Bounds on the lowest ²Σ⁺ and ⁴Σ⁺ levels of three electrons on three charges 3/2 (line with spacings R and 5R/4, R = 2 bohr)

Three electrons move in the continuum around fixed point charges: X(1), X(2) and X(3) lie on a line in that order, with spacings R and 5R/4, where R = 2. In atomic units Ĥ = h₁ + h₂ + h₃ + 1/r₁₂ + 1/r₁₃ + 1/r₂₃, with h = −∇²/2 − (3/2)/r_X(1) − (3/2)/r_X(2) − (3/2)/r_X(3). Energies omit the Coulomb energy among the centres, (9/4)/2 + (9/4)/2.5 + (9/4)/4.5 = 2.525. The point group is C∞v, of whose rotations about the z axis only multiples of 45° are used to sort the states. In each of the sectors ²Σ⁺ (totally symmetric) and ⁴Σ⁺, the levels are E₀ ≤ E₁ ≤ …, with each multiplet counted once. Enclose E₀.

Bounds are rounded outwards (lower ones and ρ down, upper ones up). Percentage gaps come from the printed numbers.

The simplest bound unites the centres. With the hydrogen-like g_A = −∇²/2 − 4.5/r_A, h = (1/3)g_X(1) + (1/3)g_X(2) + (1/3)g_X(3), so dropping the repulsion and filling each g's shells gives at least −22.78125 for doublets (1s² 2s) and −15.1875 for quartets (1s 2s 2p). The states of h below −0.65 are counted by the eigenvalues above 1 of its Birman–Schwinger kernel. Expanding that in 1155 Sturmians, with a bound on the rest, shows that eigenvalue number 18 is at most 0.971, so there are only 17: 7×σ + 4×π + δ. Gaussian orbitals |i⟩ approximate those, and 5×σ + 3×π + δ more allow for correlation. Bounds on their residuals prove h ≥ Σ eᵢ|i⟩⟨i| − 0.65(1 − P), where P projects on all 30. These are the main ones used below, with their radius about the centre of charge, their mean inverse distance from each kind of centre (which shows where they sit) and their e:

orbital | √⟨r²⟩ | ⟨1/r_X(1)⟩ | ⟨1/r_X(2)⟩ | ⟨1/r_X(3)⟩ | e
1σ | 1.42 | 0.73 | 1.30 | 0.39 | −2.5461
2σ | 2.29 | 0.82 | 0.53 | 0.89 | −2.1269
3σ | 2.31 | 0.77 | 0.75 | 0.90 | −1.9316
1π | 2.33 | 0.42 | 0.55 | 0.34 | −1.3139
4σ | 3.0 | 0.35 | 0.50 | 0.39 | −1.0839
5σ | 3.1 | 0.45 | 0.49 | 0.44 | −0.9738
1δ | 3.5 | 0.29 | 0.34 | 0.27 | −0.8146

Without repulsion a configuration has its bare energy, the sum of its e. Bazley's projection restores part of the repulsion: by Cauchy–Schwarz, 1/r₁₂ is at least the operator that is (Q r₁₂ Q)⁻¹ on a set Q of orbital pairs and 0 elsewhere. One use of it is to split Ĥ into pairs, as half the sum of hᵢ + hⱼ + 2/rᵢⱼ. Each term is then above −3.993 (³Σ⁺) as a triplet and −4.026 (¹Σ⁺) as a singlet. That gives (3/4)(−3.993 − 4.026) ≥ −6.015 for doublets, which have on average 3/2 pairs of each kind, and (3/2)(−3.993) ≥ −5.990 for quartets, whose three pairs are all triplets. With the three projected repulsions kept together, a state with an electron outside P is only known to lie above the other two electrons' bound plus that electron's −0.65. That is a ceiling on the bounds, at −4.447 − 0.65 = −5.097 for doublets and −4.308 − 0.65 = −4.958 for quartets. With all pairs in Q, the sectors with the lowest bounds are:

sector | lowest configuration | bare | configurations | E₀ ≥
²Σ⁺ | (1σ)² 2σ | −2.5461 − 2.5461 − 2.1269 = −7.2191 | 1306 | −5.813
²Π | (1σ)² 1π | −2.5461 − 2.5461 − 1.3139 = −6.4061 | 1743 | ceiling
²Δ | (1σ)² 1δ | −2.5461 − 2.5461 − 0.8146 = −5.9068 | 1082 | ceiling
²Σ⁻ | 1σ (1π)² | −2.5461 − 1.3139 − 1.3139 = −5.1739 | 734 | ceiling
⁴Σ⁺ | 1σ 2σ 3σ | −2.5461 − 2.1269 − 1.9316 = −6.6046 | 526 | −5.511
⁴Π | 1σ 2σ 1π | −2.5461 − 2.1269 − 1.3139 = −5.9869 | 805 | ceiling
⁴Δ | 1σ 2σ 1δ | −2.5461 − 2.1269 − 0.8146 = −5.4876 | 484 | ceiling
⁴Σ⁻ | 1σ (1π)² | −2.5461 − 1.3139 − 1.3139 = −5.1739 | 414 | ceiling

The next bare energies in ²Σ⁺ are (1σ)² 3σ at −7.0238, 1σ (2σ)² at −6.7999 and 1σ 2σ 3σ at −6.6046. The next bare energies in ⁴Σ⁺ are 1σ 2σ 4σ at −5.7569, 1σ 2σ 5σ at −5.6468 and 1σ 3σ 4σ at −5.5616. With Q limited to pairs of the lowest orbitals (26 s in all), the ceiling and the first two levels' bounds are:

orbitals | ²Σ⁺ ceiling | E₀ ≥ | E₁ ≥ | ⁴Σ⁺ ceiling | E₀ ≥ | E₁ ≥
2 | −5.135 | −6.417 | −6.410 | −5.128 | −6.258 | −5.562
3 | −5.130 | −5.876 | −5.664 | −4.970 | −5.573 | −5.404
5 | −5.126 | −5.873 | −5.663 | −4.970 | −5.573 | −5.404
8 | −5.118 | −5.862 | −5.657 | −4.968 | −5.567 | −5.292
12 | −5.117 | −5.850 | −5.639 | −4.963 | −5.544 | −5.125
17 | −5.115 | −5.847 | −5.635 | −4.963 | −5.539 | ceiling
23 | −5.105 | −5.829 | −5.619 | −4.960 | −5.526 | ceiling
30 | −5.097 | −5.813 | −5.604 | −4.958 | −5.511 | ceiling

For a normalized ψ of K symmetrized correlated Gaussians, λ = ⟨Ĥ⟩ is an upper bound and r = (Ĥ − λ)ψ is the residual. If λ < ρ ≤ E₁, then (Ĥ − E₀)(Ĥ − ρ) ≥ 0, which gives Temple's E₀ ≥ λ − ‖r‖²/(ρ − λ). Even with half its kinetic energy, h is certified to stay above −4. So with T the electrons' kinetic energy and any s > 0, Ĥ + c ≥ (T + s)/2 for c = 12 + s/2. Dividing the product by Ĥ + c discounts the residual's short wavelengths, and gives the weighted bound E₀ ≥ λ − μ(ρ + c)/(ρ − λ) for a certified μ ≥ 2⟨r|(T + s)⁻¹|r⟩. Both norms are rounded up far enough to cover the rounding of λ.

²Σ⁺ has ρ = −5.604, s = 2 and c = 13:

K | λ | ‖r‖² | μ | Temple's bound | weighted bound | seconds
4 | −5.624 | 4.21 | 0.225 | −216.2 | −88.829 | 0.3
8 | −5.707 | 3.34 | 0.114 | −38.2 | −13.893 | 0.6
16 | −5.747 | 2.81 | 0.0623 | −25.4 | −8.970 | 1.4
32 | −5.770 | 1.69 | 0.0252 | −16.0 | −6.893 | 3.7
64 | −5.780 | 1.17 | 0.00946 | −12.43 | −6.178 | 11
128 | −5.783 | 0.673 | 0.00285 | −9.55 | −5.901 | 34
256 | −5.7848 | 0.343 | 0.000601 | −7.69 | −5.8094 | 130

In the last row ρ − λ = 0.1808, so the weighted bound subtracts 0.000601·7.396/0.1808 ≤ 0.0246.

⁴Σ⁺ has ρ = −4.958, s = 2 and c = 13:

K | λ | ‖r‖² | μ | Temple's bound | weighted bound | seconds
4 | −5.384 | 4.64 | 0.188 | −16.3 | −8.934 | 0.2
8 | −5.450 | 3.25 | 0.0742 | −12.06 | −6.663 | 0.4
16 | −5.480 | 2.23 | 0.0316 | −9.76 | −5.967 | 0.8
32 | −5.492 | 1.51 | 0.0107 | −8.32 | −5.654 | 2.5
64 | −5.4965 | 0.819 | 0.00295 | −7.02 | −5.5406 | 11
128 | −5.49763 | 0.389 | 0.000623 | −6.219 | −5.50692 | 34
256 | −5.49785 | 0.197 | 0.000134 | −5.863 | −5.49985 | 130

In the last row ρ − λ = 0.53985, so the weighted bound subtracts 0.000134·8.042/0.53985 ≤ 0.00200.

Here are the lower bounds together. In brackets is each one's gap to the best upper bound, relative to the ionization energy (the ion's ground energy, from a separate trial function, less this level's upper bound: −4.429 + 5.784 = 1.355 for ²Σ⁺) and the mean electron repulsion (1.072 for ⁴Σ⁺).

method | ²Σ⁺ | ⁴Σ⁺
united centres | −22.782 (1254%) | −15.188 (904%)
bare | −7.2191 (106%) | −6.6046 (103%)
pairs | −6.015 (17%) | −5.990 (46%)
Bazley, 30 orbitals | −5.813 (2.1%) | −5.511 (1.2%)
Temple | −7.69 (141%) | −5.863 (34%)
weighted | −5.8094 (1.8%) | −5.49985 (0.19%)
E₀ ∈ | [−5.8094, −5.7848] | [−5.49985, −5.49785]

⁴Σ⁺ − ²Σ⁺ is in [0.28495, 0.31155], and the first row whose bound on ⁴Σ⁺ proves that order is "Bazley, 30 orbitals". Adding 2.525 for the centres puts ²Σ⁺ above −3.285, at least 0.090 above separated centres with one 1s electron on a charge 3/2, one 1s electron on another charge 3/2 and one 1s electron on another charge 3/2 (−9/8 − 9/8 − 9/8 = −3.375). Adding 2.525 for the centres puts ⁴Σ⁺ above −2.975, at least 0.400 above separated centres with one 1s electron on a charge 3/2, one 1s electron on another charge 3/2 and one 1s electron on another charge 3/2. The lowest doublet is ²Σ⁺, as the same methods give at least −5.097 in every other sector. The lowest quartet is ⁴Σ⁺, as the same methods give at least −4.958 in every other sector. The last trial functions have these means, which are not bounds (Σ runs over the electrons or their pairs, and equivalent centres are averaged):

state | kinetic energy | r₁₂ | Σ1/rᵢⱼ | Σ1/r_X(1) | Σ1/r_X(2) | Σ1/r_X(3)
²Σ⁺ | 3.093 | 3.08 | 1.237 | 2.178 | 2.471 | 2.094
⁴Σ⁺ | 3.817 | 3.31 | 1.072 | 2.277 | 2.484 | 2.163